Casimir bounds for a Heisenberg magnet on an infinite decorated chain of four sites per cell

Site i has spin sᵢ and spin vector Sᵢ (ħ = 1). H is the sum of h over all shifts of the site numbers by multiples of 4. Enclose the ground-state energy per cell, e₀, for
  (a) h = 4S₁·S₄ + 5S₂·S₃ + 5S₃·S₄ + 4S₃·S₅ + 2S₃·S₇, with spin 1 on sites 1, 3 and 4; 3/2 on site 2
  (b) h = 3S₁·S₄ + 2S₂·S₃ + S₃·S₄ + S₃·S₅ + S₃·S₇, with spin 1/2 on sites 1, 3 and 4; 3/2 on site 2
  (c) h = S₁·S₄ + S₂·S₃ + S₃·S₄ + S₃·S₅ + S₃·S₇, with spin 2 on site 1; 3/2 on sites 2, 3 and 4

Bounds are rounded outwards (lower ones down, upper ones up). Percentages come from the rounded numbers as printed.

(a) Giving each term its own lowest eigenvalue, e₀ ≥ −85/2. Larger blocks can do better, and the addition of angular momenta solves some of them. Translates of a term count as the same term.

If the spins of two groups of sites add up to p ≥ q, the scalar product of their spin vectors is at least −q(p + 1). Allowing stars (a site with some of its neighbours), write h as the sum of the left sides in
  3S₁·S₄ ≥ −3·1·2 = −6
  S₂·S₃ ≥ −1·(5/2) = −5/2
  3S₃·(S₂ + S₄ + S₅) ≥ −3·1·(9/2) = −27/2
  S₇·(S₃ + S₆ + S₈ + S₉ + S₁₁) ≥ −1·(13/2) = −13/2
  S₄·(S₁ + S₃) ≥ −1·3 = −3
The shared terms add up: 3 + 1 = 4 for S₁·S₄, S₃·S₅; 1 + 3 + 1 = 5 for S₂·S₃; 3 + 1 + 1 = 5 for S₃·S₄; 1·2 = 2 for S₃·S₇. So e₀ ≥ −63/2 = −31.5. Allowing bipartite blocks (two groups with every bond between them) gains nothing.

For an upper bound, take the state, repeated every eight sites, with
  S₂ + S₄ + S₅ (spin 7/2) and S₃ coupled to spin 5/2 down, with scalar product −9/2 and ⟨S₂ᶻ⟩ = −135/98, ⟨S₃ᶻ⟩ = 5/7, ⟨S₄ᶻ⟩ = ⟨S₅ᶻ⟩ = −45/49
  S₆ + S₈ + S₉ (spin 7/2) and S₇ coupled to spin 5/2 up, with scalar product −9/2 and ⟨S₆ᶻ⟩ = 135/98, ⟨S₇ᶻ⟩ = −5/7, ⟨S₈ᶻ⟩ = ⟨S₉ᶻ⟩ = 45/49
In a group of sites at its largest spin p, Sᵢ acts as sᵢ/p times the group's spin, and an inner bond gives sᵢsⱼ. The moments follow from a rule: if spins p and q are coupled to total spin S with Sᶻ = S, the first has the mean z component [S(S+1) + p(p+1) − q(q+1)]/(2S + 2). A bond between separate factors of the state gives ⟨Sᵢᶻ⟩⟨Sⱼᶻ⟩. Two cells give e₀ ≤ [4·(45/49)·(−45/49) + 5·(−27/14) + 5·(−9/7) + 4·(−9/7) + 2·(5/7)·(−5/7) + 4·(−45/49)·(45/49) + 5·(−27/14) + 5·(−9/7) + 4·(−9/7) + 2·(−5/7)·(5/7)]/2 ≤ −25.6082.

Hence −31.5 ≤ e₀ ≤ −25.6082, a gap of 23% of the trial energy's depth below the spectrum's mean (at 0).

(b) Term by term, e₀ ≥ −7.

Allowing stars, write h as the sum of the left sides in
  3S₁·S₄ ≥ −3·(1/2)·(3/2) = −9/4
  S₂·S₃ ≥ −(1/2)·(5/2) = −5/4
  (1/2)S₃·(S₂ + S₄ + S₅) ≥ −(1/2)·(1/2)·(7/2) = −7/8
  (1/2)S₇·(S₃ + S₆ + S₈ + S₉ + S₁₁) ≥ −(1/2)·(1/2)·(9/2) = −9/8
Here 1 + 1/2 + 1/2 = 2 for S₂·S₃; 1/2 + 1/2 = 1 for S₃·S₄, S₃·S₅; (1/2)·2 = 1 for S₃·S₇. So e₀ ≥ −11/2 = −5.5. Allowing bipartite blocks gains nothing.

For an upper bound, take the state, repeated every eight sites, with
  S₂ and S₃ coupled to spin 1 up, with scalar product −5/4 and ⟨S₂ᶻ⟩ = 5/4, ⟨S₃ᶻ⟩ = −1/4
  S₆ and S₇ coupled to spin 1 down, with scalar product −5/4 and ⟨S₆ᶻ⟩ = −5/4, ⟨S₇ᶻ⟩ = 1/4
  the singlets S₁·S₄ = S₅·S₈ = −3/4
Two cells give e₀ ≤ [3·(−3/4) + 2·(−5/4) + (−1/4)·(1/4) + 3·(−3/4) + 2·(−5/4) + (1/4)·(−1/4)]/2 = −77/16 = −4.8125.

Hence −5.5 ≤ e₀ ≤ −4.8125, a gap of 14% of the trial energy's depth below the spectrum's mean (at 0).

(c) Term by term, e₀ ≥ −81/4.

Allowing stars, write h as the sum of the left sides in
  S₁·S₄ ≥ −(3/2)·3 = −9/2
  (1/2)S₃·(S₂ + S₄ + S₅) ≥ −(1/2)·(3/2)·6 = −9/2
  (1/2)S₇·(S₃ + S₆ + S₈ + S₉ + S₁₁) ≥ −(1/2)·(3/2)·9 = −27/4
Here 1/2 + 1/2 = 1 for S₂·S₃, S₃·S₄, S₃·S₅; (1/2)·2 = 1 for S₃·S₇. So e₀ ≥ −63/4 = −15.75. Allowing bipartite blocks gains nothing.

For an upper bound, take coherent spins in a plane, with sites 1 to 4 at 0°, 180°, 0°, 180°, turning by 180° per cell. Each bond gives its coupling times sᵢsⱼ times a cosine. Leaving out any zeros, ⟨h⟩ = 3·(−1) + (9/4)·(−1) + (9/4)·(−1) + 3·(−1) + (9/4)·(−1) = −51/4 = −12.75.

Hence −15.75 ≤ e₀ ≤ −12.75, a gap of 24% of the trial energy's depth below the spectrum's mean (at 0).